Hydrogen in a hard sphere with an axial octupole

In atomic units and without spin, H = ½p² − 1/r + 10(2z³ − 3x²z − 3y²z) in the continuum ball r < 1, with ψ = 0 at its wall. Enclose E, the lowest level with L_z = 2. Levels are counted within that sector.

Bounds are rounded outwards (lower ones and floors down, upper ones up). Gaps come from the printed numbers.

Split off U = 10(2z³ − 3x²z − 3y²z), which is at least −20 in the ball. The rest separates, and local energies bound its first levels:
level | orbital | at least | with U = −20
1 | 3d | 14.96 | −5.04
2 | 4f | 22.89 | 2.89
3 | 5g | 32.03 | 12.03
4 | 4d | 39.31 | 19.31
5 | 6h | 42.37 | 22.37
6 | 5f | 52.39 | 32.39

Try f = r²(1 − r)Y(2, 2), where Y(ℓ, m) are normalized spherical harmonics with Condon–Shortley signs.
  (2z³ − 3x²z − 3y²z)Y(2, 2) = r³[−(4√7/21)Y(3, 2) + (10√77/231)Y(5, 2)], and ⟨r³⟩ = 21/55.
With ⟨½p²⟩ = 18 and ⟨1/r⟩ = 3/2, E ≤ 18 − 1.5 ≤ 16.50, and the variance is 140.7. Temple's bound E ≥ ⟨H⟩ − variance/(ρ − ⟨H⟩) needs a floor ρ under level 2 but above ⟨H⟩, and 2.89 is too low.

To raise it, replace U by sU − 20(1 − s), so that every level rises with s. A floor ρ for one level then stays valid at larger s. There, each negative root of (H − ρ)v = μ(H − ρ)²v in a basis gives a floor ρ + 1/μ for one of the levels below (Lehmann). With 105 polynomials, and each s chosen beforehand from their Ritz values:
s | floor used | new floors, from level 1 | seconds, given the matrices
0.45 | 32.39 for level 6 | 3.88, 11.92, 21.00, 28.22, 31.41 | 0.005
0.55 | 31.41 for level 5 | 5.84, 13.93, 22.99, 30.18 | 0.004
0.9 | 30.18 for level 4 | 12.63, 20.99, 29.92 | 0.006
1 | 29.92 for level 3 | 14.56, 23.02 | 0.004
With ρ = 23.02 as the floor for level 2, the single function f gives about 16.500 − 140.7/6.52, so E ≥ −6. Four orthogonal functions, each normalized, do better:
function | row of H | row of H² | coefficient
r²(1 − r)Y(2, 2) | 16.5000, 6.8756, −2.0745, 1.6322 | 412.953, 810.648, −107.872, 124.454 | 50
r²(1 − r)(r − 7/10)Y(2, 2) | 6.8756, 46.3571, −1.2869, 1.3289 | 810.648, 3842.821, −145.634, 187.529 | −11
r³(1 − r)Y(3, 2) | −2.0745, −1.2869, 26.1250, 0 | −107.872, −145.634, 1074.670, −3.498 | 1
r⁵(1 − r)Y(5, 2) | 1.6322, 1.3289, 0, 51.2500 | 124.454, 187.529, −3.498, 4361.078 | −1
That mixture has ⟨H⟩ ≈ 39060.3017/2623 ≈ 14.8915, ⟨H²⟩ ≈ 595190.771/2623 ≈ 226.912 and variance 5.16, so 14.25 ≤ E ≤ 14.90.

Lehmann's lower bound is Temple's for the best mixture. Here it and Ritz's upper bound use polynomials in r, x, y and z that vanish at the wall, and Δ ≈ 8.46 is the distance to level 2.
degree | functions | Lehmann from 23.02 | Ritz | gap/Δ | seconds, given the matrices
3 | 1 | −6 | 17 | 2.7 | 0.002
4 | 3 | 14.24 | 14.73 | 0.058 | 0.002
5 | 6 | 14.30 | 14.64 | 0.040 | 0.003
6 | 10 | 14.45 | 14.59 | 0.017 | 0.004
7 | 15 | 14.5598 | 14.5658 | 7.1e-4 | 0.003
9 | 28 | 14.5634 | 14.5647 | 1.5e-4 | 0.003
11 | 45 | 14.5645909 | 14.5645995 | 1.0e-6 | 0.004
13 | 66 | 14.56459873 | 14.56459907 | 4.0e-8 | 0.005
The first floor, 2.89, is below E itself.

The best function has ⟨2z³ − 3x²z − 3y²z⟩ ≈ −0.0788 (f has 0), and its largest weights are 0.95893 on Y(2, 2), 0.03876 on Y(3, 2), 0.00219 on Y(5, 2), 8.1e-5 on Y(6, 2) and 3.5e-5 on Y(4, 2) (uncertified).

Scaling the applied field:
factor | steps in s | level 2's floor before | after | lower | upper
0.1 | 1 | 20.89 | 22.89 | 14.9633 | 14.9634
0.3 | 1 | 16.89 | 22.90 | 14.9304 | 14.9305
0.7 | 2 | 8.89 | 22.96 | 14.7677 | 14.7678
1 | 4 | 2.89 | 23.02 | 14.5645 | 14.5646
1.3 | 4 | −3.11 | 23.09 | 14.2967 | 14.2968